A one-dimensional cluster ABCD with contact forces

The real line holds one particle A of mass 1, one particle B of mass 1, one particle C of mass 1 and one particle D of mass 5. H = Σpᵢ²/2mᵢ + Σgᵢⱼδ(xᵢ − xⱼ) over six pairs (ħ = 1), where g(AB) = 1, g(AC) = −3, g(AD) = −4, g(BC) = −1, g(BD) = −2 and g(CD) = −2. Is ABCD stable, and where is the bottom E of its spectrum?

Decimal bounds, including those on the margin of stability, are rounded outwards (lower ones down, upper ones up). Percentages come from the printed bounds.

A pair of reduced mass μ has the cusp exp(−κ|x|), with κ = −μg: κ(AB) = −1 × 1/2 = −1/2, κ(AC) = 3 × 1/2 = 3/2, κ(AD) = 4 × 5/6 = 10/3, κ(BC) = 1 × 1/2 = 1/2, κ(BD) = 2 × 5/6 = 5/3 and κ(CD) = 2 × 5/6 = 5/3. So AC is bound at −½ × 3/2 × 3 = −9/4, AD is bound at −½ × 10/3 × 4 = −20/3, BC is bound at −½ × 1/2 × 1 = −1/4, BD is bound at −½ × 5/3 × 2 = −5/3 and CD is bound at −½ × 5/3 × 2 = −5/3.

Hall–Post: the internal kinetic energy is the sum of the pairs' relative ones with weights (mᵢ + mⱼ)/8, and each weight divides that pair's energy. Dropping the AB repulsion leaves E ≥ −(9/4)/(1/4) − (20/3)/(3/4) − (1/4)/(1/4) − (5/3)/(3/4) − (5/3)/(3/4) = −70/3 ≥ −23.3334.

Barta: E is at least the least Hψ/ψ of any positive ψ. The product ψ of the six cusps cancels every δ, and decays in each gap at the rate a = Σκ of the pairs spanning it. With vᵢ = −∂ᵢ ln ψ/mᵢ, the twelve orderings up to reflection have
ordering | a | v | Hψ/ψ = −Σ½mv² | probability, rounded to sum to 1
ABCD | 13/3, 7, 20/3 | −13/3, −8/3, 1/3, 4/3 | −157/9 | 0.0245
ABDC | 13/3, 7, 11/3 | −13/3, −8/3, 2/3, 11/3 | −187/9 | 0.0444
ACBD | 13/3, 5, 20/3 | −13/3, −2/3, −5/3, 4/3 | −139/9 | 0.0342
ACDB | 13/3, 5, 5/3 | −13/3, −2/3, 2/3, 5/3 | −109/9 | 0.1368
ADBC | 13/3, 13/3, 11/3 | −13/3, 0, 2/3, 11/3 | −49/3 | 0.0718
ADCB | 13/3, 13/3, 5/3 | −13/3, 0, 8/3, 5/3 | −43/3 | 0.1579
BACD | 5/3, 7, 20/3 | −5/3, −16/3, 1/3, 4/3 | −181/9 | 0.0635
BADC | 5/3, 7, 11/3 | −5/3, −16/3, 2/3, 11/3 | −211/9 | 0.1155
BCAD | 5/3, 13/3, 20/3 | −5/3, −8/3, −7/3, 4/3 | −109/9 | 0.1026
BDAC | 5/3, 5, 11/3 | −5/3, −2/3, 4/3, 11/3 | −91/9 | 0.1617
CABD | 11/3, 5, 20/3 | −11/3, −4/3, −5/3, 4/3 | −121/9 | 0.0404
CBAD | 11/3, 13/3, 20/3 | −11/3, −2/3, −7/3, 4/3 | −127/9 | 0.0467
The least value, in BADC, proves E ≥ −211/9 ≥ −23.4445. The probabilities go as 1/Πa, and averaging with their unrounded values gives E ≤ −15.0354.

The v need not be a gradient. Squaring ∂ᵢ + mᵢvᵢ proves E ≥ −max Σ½mv² whenever the separation speeds of two neighbours, before and after their exchange, add up to at least −2g: −2 for AB, 6 for AC, 8 for AD, 2 for BC, 4 for BD and 4 for CD. The optimum rounds to this, with v reversed and negated in mirror images.
ordering | v | Σ½mv²
ABCD | −3.93, −2.6, −0.05, 1.31 | 15.39395
ABDC | −3.54, −2.52, 0.57, 3.21 | 15.4053
ACBD | −4.38, −0.87, −1.42, 1.33 | 15.4011
ACDB | −4.88, −0.72, 0.73, 1.98 | 15.45885
ADBC | −4.18, −0.04, 0.87, 3.55 | 15.4199
ADCB | −4.54, 0.02, 2.57, 1.89 | 15.3953
BACD | −1.32, −4.65, −0.13, 1.22 | 15.4119
BADC | −1.26, −4.28, 0.48, 3.13 | 15.42745
BCAD | −2.06, −3.43, −1.95, 1.49 | 15.45575
BDAC | −1.95, −0.91, 2.33, 4.17 | 15.3804
CABD | −4.01, −1.52, −1.54, 1.42 | 15.42205
CBAD | −3.88, −0.51, −2.49, 1.37 | 15.44955
In BADC, for instance, BA has −3.02 + 1.02 = −2 with ABDC, AD has 4.76 + 3.24 = 8 with BDAC and DC has 2.65 + 1.35 = 4 with BACD. Hence E ≥ −15.45885.

For an upper bound, let the rate in a gap depend freely on the two groups that it separates: a = 4.4 for A–BCD, 1.8 for B–ACD, 3.6 for C–ABD, 6.7 for D–ABC, 6.5 for AB–CD, 5.5 for AC–BD and 4.6 for AD–BC.
ordering | probability, rounded to sum to 1 | v | Σ½mv² | contacts Σga
ABCD | 0.0283 | −4.4, −2.1, −0.2, 1.34 | 16.39 | 4.4 − 6.5 − 13.4 = −15.5
ABDC | 0.0527 | −4.4, −2.1, 0.58, 3.6 | 19.21 | 4.4 − 13 − 7.2 = −15.8
ACBD | 0.0334 | −4.4, −1.1, −1.2, 1.34 | 15.49 | −13.2 − 5.5 − 13.4 = −32.1
ACDB | 0.1245 | −4.4, −1.1, 0.74, 1.8 | 13.27 | −13.2 − 11 − 3.6 = −27.8
ADBC | 0.0744 | −4.4, −0.04, 1, 3.6 | 16.66 | −17.6 − 9.2 − 3.6 = −30.4
ADCB | 0.1489 | −4.4, −0.04, 2.8, 1.8 | 15.22 | −17.6 − 9.2 − 1.8 = −28.6
BACD | 0.0692 | −1.8, −4.7, −0.2, 1.34 | 17.17 | 1.8 − 19.5 − 13.4 = −31.1
BADC | 0.1288 | −1.8, −4.7, 0.58, 3.6 | 19.99 | 1.8 − 26 − 7.2 = −31.4
BCAD | 0.0978 | −1.8, −2.8, −2.1, 1.34 | 12.23 | −1.8 − 13.8 − 26.8 = −42.4
BDAC | 0.1522 | −1.8, −0.74, 1.9, 3.6 | 11.27 | −3.6 − 22 − 10.8 = −36.4
CABD | 0.0409 | −3.6, −1.9, −1.2, 1.34 | 13.49 | −10.8 + 5.5 − 13.4 = −18.7
CBAD | 0.0489 | −3.6, −1, −2.1, 1.34 | 13.67 | −3.6 + 4.6 − 26.8 = −25.8
The unrounded entries give E ≤ −15.1861, and sums of 3, 8 and 24 such functions give −15.2166, −15.2595 and −15.2759 (1.2 s).

Against E ≤ −15.2759, relative gaps are 53% for Hall–Post, 53% for Barta and 0.93% for the unrounded v, whose bound is −15.4185 (30 ms). Dropping the AB repulsion lowers that to −16.640. Uncertified, the optimum's multipliers (and the trial state) give probability 0.145 (0.148) to ADCB, 0.134 (0.146) to BDAC and 0.158 (0.139) to BADC, the trial state's three likeliest orderings, while ⟨δ⟩ is 1.02 (1.10) for AB, 2.39 (2.34) for AC, 3.71 (3.68) for AD, 1.27 (1.26) for BC, 1.66 (1.66) for BD and 2.64 (2.68) for CD.

The same bound on the fragments gives thresholds of at least −13.6451 for B + ACD, at least −7.4604 for C + ABD, −83/12 for AD + BC, at least −4.3849 for A + BCD, −47/12 for AC + BD, at least −2.3120 for D + ABC and −5/3 for AB + CD. So ABCD is stable, by at least 1.6308, or about 11% of |E|.